Choosing moments to bound the energy of a seven-site cluster with 14 bonds in the attractive Hubbard model

The seven sites have one orbital each, and the 14 bonds are 1–2–…–7, 1–6, 1–7, 2–4, 2–6, 3–6, 3–7, 4–7 and 5–7. The Hamiltonian is H = −t Σ hᵢⱼ + U Σ nᵢ↑nᵢ↓, where hᵢⱼ = Σσ (c†ᵢσ cⱼσ + h.c.) hops along a bond. Here t = 1 and U = −2, so energies are in units of t.

E₀ is the lowest energy of this finite lattice model with five electrons. Which of 10 families of constraints raise a lower bound on it most cheaply?

Bounds are rounded outwards (lower ones down, upper ones up), and in the table of candidates, shares between 1.5% and 2% are rounded down. Unless stated otherwise, gaps and percentages come from the printed numbers.

The one-electron levels are −4.104, −0.802, −0.507, 0.443, 0.555, 2.168 and 2.247, so five free electrons leave an open shell, with one in the orbital at −0.507, at a total of −10.32. With the interaction, the best determinant found gives E₀ ≤ −12.1290, and a Lanczos vector of spin 1/2 over 735 determinants gives E₀ ≤ −12.4024. Their difference, 0.2734, serves as the correlation energy.

A ground state chosen with total Sᶻ = ½ makes the matrix ⟨A†B⟩ positive semidefinite for A, B in any list of operators, and has ⟨A†(Σnᵢ − 5)⟩ = ⟨A†(Sᶻ − ½)⟩ = 0, so the least ⟨H⟩ under these conditions is a lower bound. The first list has 1, cᵢσ, nᵢ, nᵢ↑nᵢ↓, cᵢ↑cᵢ↓, the spins Sᵢ and their adjoints. Averaging over the symmetry (1↔5, 2↔4, 6↔7) leaves 159 unknown moments, and the bound is −14.3197, which up to rounding is the free value plus U for two pairs. No state has the optimal moments found. They make site 6 empty, single and double with probabilities p₀ = 0.661, p₁ = 0.090 and p₂ = 0.249, for which Cauchy–Schwarz limits √(⟨h₁₆⟩² + ⟨h₂₆⟩² + ⟨h₃₆⟩² + ⟨h₅₆⟩² + ⟨h₆₇⟩²) to √(8p₁)(√p₀ + √p₂) = 1.11, yet they have √(1.239² + 0.786² + 0.421² + 0.272² + 0.744²) = 1.72.

At site 1 the equations of motion are
  [c₁↑, H] = −c₂↑ − c₆↑ − c₇↑ − 2n₁↓c₁↑,
  [n₁↓c₁↑, H] = −2n₁↓c₁↑ − (n₁↓c₂↑ − S⁻₁c₂↓ + c†₂↓c₁↑c₁↓) − (n₁↓c₆↑ − S⁻₁c₆↓ + c†₆↓c₁↑c₁↓) − (n₁↓c₇↑ − S⁻₁c₇↓ + c†₇↓c₁↑c₁↓).
They suggest some of these 10 candidates, each taken together with adjoints, spin-rotated images and i ↔ j:
- Hubbard operators: nᵢ↓cᵢ↑ on the 7 sites
- bond hops: c†ᵢσ cⱼσ′ on the 14 bonds
- bond pairs: cᵢσ cⱼσ′ on the 14 bonds
- charge-dressed electrons: nᵢcⱼ↑ on the 14 bonds
- pair-dressed holes: c†ⱼ↓cᵢ↑cᵢ↓ on the 14 bonds
- exchange operators: Sᵢ·Sⱼ on the 14 bonds
- distant charge dressings: nᵢcₖ↑ on the 7 pairs i, k two bonds apart
- distant hops: c†ᵢσ cₖσ′ on the 7 pairs i, k two bonds apart
- two-site density matrices: ρ ⪰ 0 on the 14 bonds
- stationarity conditions: ⟨[H, A†B]⟩ = 0, true of any eigenstate, for A and B of the form cᵢ↑ or nᵢ↓cᵢ↑

Each round tries every candidate left. The table gives the share of the remaining gap that it closes, and in brackets the moments that it adds. Of those that close at least 2% and a third of the round's largest share, the best per added moment is kept. A row ends when its family is kept. We stop after six rounds. Figures for sets whose bounds aren't printed use unrounded values.

candidate | round 1 | round 2 | round 3 | round 4 | round 5 | round 6
Hubbard operators | 76% (66)
bond hops | 66% (665) | 12% (637) | 7% (637) | 14% (585) | 25% (473) | 13% (429)
bond pairs | 0% (384) | 0% (356) | 0.1% (356) | 0% (356) | 0% (310) | 0% (246)
charge-dressed electrons | 0% (476) | 33% (524) | 27% (524) | 42% (500)
pair-dressed holes | 0% (458) | 28% (570) | 27% (570) | 30% (811) | 54% (937)
exchange operators | 0% (144) | 0% (144) | 0% (144) | 0% (144) | 0% (144) | 0% (144)
distant charge dressings | 0% (173) | 31% (215) | 27% (215)
distant hops | 1.5% (262) | 0% (248) | 1% (248) | 7% (222) | 0.2% (170) | 0.1% (170)
two-site density matrices | 38% (44) | 11% (0)
stationarity conditions | 0% (78) | 1% (60) | 1% (60) | 0.5% (60) | 1.5% (60) | 1% (60)

round | added | moments | largest block | seconds for the kept set | E₀ ≥ | gap/correlation energy
1 | Hubbard operators | 225 | 11 | 0.07 | −12.8582 | 167%
2 | two-site density matrices | 225 | 11 | 0.2 | −12.8090 | 149%
3 | distant charge dressings | 440 | 15 | 0.2 | −12.6983 | 108%
4 | charge-dressed electrons | 940 | 25 | 1.5 | −12.5727 | 62%
5 | pair-dressed holes | 1877 | 39 | 5.6 | −12.4803 | 28%
6 | bond hops | 2306 | 39 | 12 | −12.4700 | 25%

The charge-dressed electrons work together with the Hubbard operators: they raise the bound by under 0.001 in round 1, but by 0.148 in round 2. Once the Hubbard operators are in, the gain from bond hops falls from 1.261 to 0.056. Leaving one family out of the final set multiplies its gap by 1.37 (Hubbard operators), 1.04 (two-site density matrices), 1.64 (distant charge dressings), 2.3 (charge-dressed electrons), 1.88 (pair-dressed holes) and 1.15 (bond hops).

Here are some uncertified moments of the optima found, beside the symmetry-averaged trial state's.

moment | round 1 | round 2 | round 6 | trial state
⟨n₁⟩ | 0.818 | 0.832 | 0.902 | 0.928
⟨n₂⟩ | 0.793 | 0.795 | 0.804 | 0.798
⟨n₃⟩ | 0.574 | 0.565 | 0.482 | 0.469
⟨n₆⟩ | 0.601 | 0.591 | 0.553 | 0.540
⟨n₁↑n₁↓⟩ | 0.270 | 0.274 | 0.270 | 0.270
⟨n₂↑n₂↓⟩ | 0.247 | 0.252 | 0.211 | 0.194
⟨n₃↑n₃↓⟩ | 0.154 | 0.139 | 0.080 | 0.065
⟨n₆↑n₆↓⟩ | 0.153 | 0.143 | 0.110 | 0.098
⟨h₁₂⟩ | 0.794 | 0.847 | 0.936 | 0.981
⟨h₁₆⟩ | 1.091 | 1.048 | 1.110 | 1.140
⟨h₁₇⟩ | 0.439 | 0.436 | 0.359 | 0.327
⟨h₂₃⟩ | 0.955 | 0.918 | 0.911 | 0.912
⟨h₂₄⟩ | 0.443 | 0.397 | 0.336 | 0.298
⟨h₂₆⟩ | 0.647 | 0.654 | 0.685 | 0.714
⟨h₃₆⟩ | 0.405 | 0.439 | 0.426 | 0.421

With the multipliers checked in interval arithmetic, the families kept give −12.4700 ≤ E₀ ≤ −12.4024. For other values of U, here is the bracket with the first list and Hubbard operators, and the share of it that one more family closes.

U | −8 | 1 | 2 | 4 | 8 | 16
E₀ ≤ | −21.474 | −9.514 | −8.860 | −7.922 | −6.897 | −6.054
E₀ ≥ | −23.128 | −9.680 | −9.321 | −8.846 | −8.264 | −7.665
bond hops | 0.1% | 31% | 21% | 12% | 7% | 4%
bond pairs | 0% | 0% | 0% | 0% | 0% | 0%
charge-dressed electrons | 27% | 34% | 24% | 19% | 17% | 16%
pair-dressed holes | 18% | 33% | 22% | 12% | 8% | 5%
exchange operators | 0% | 0% | 0% | 0% | 0% | 0%
distant charge dressings | 25% | 27% | 21% | 17% | 14% | 12%
distant hops | 0.3% | 0% | 0% | 0% | 0% | 0.2%
two-site density matrices | 9% | 19% | 18% | 15% | 14% | 13%
stationarity conditions | 3% | 1% | 1% | 1% | 1% | 1%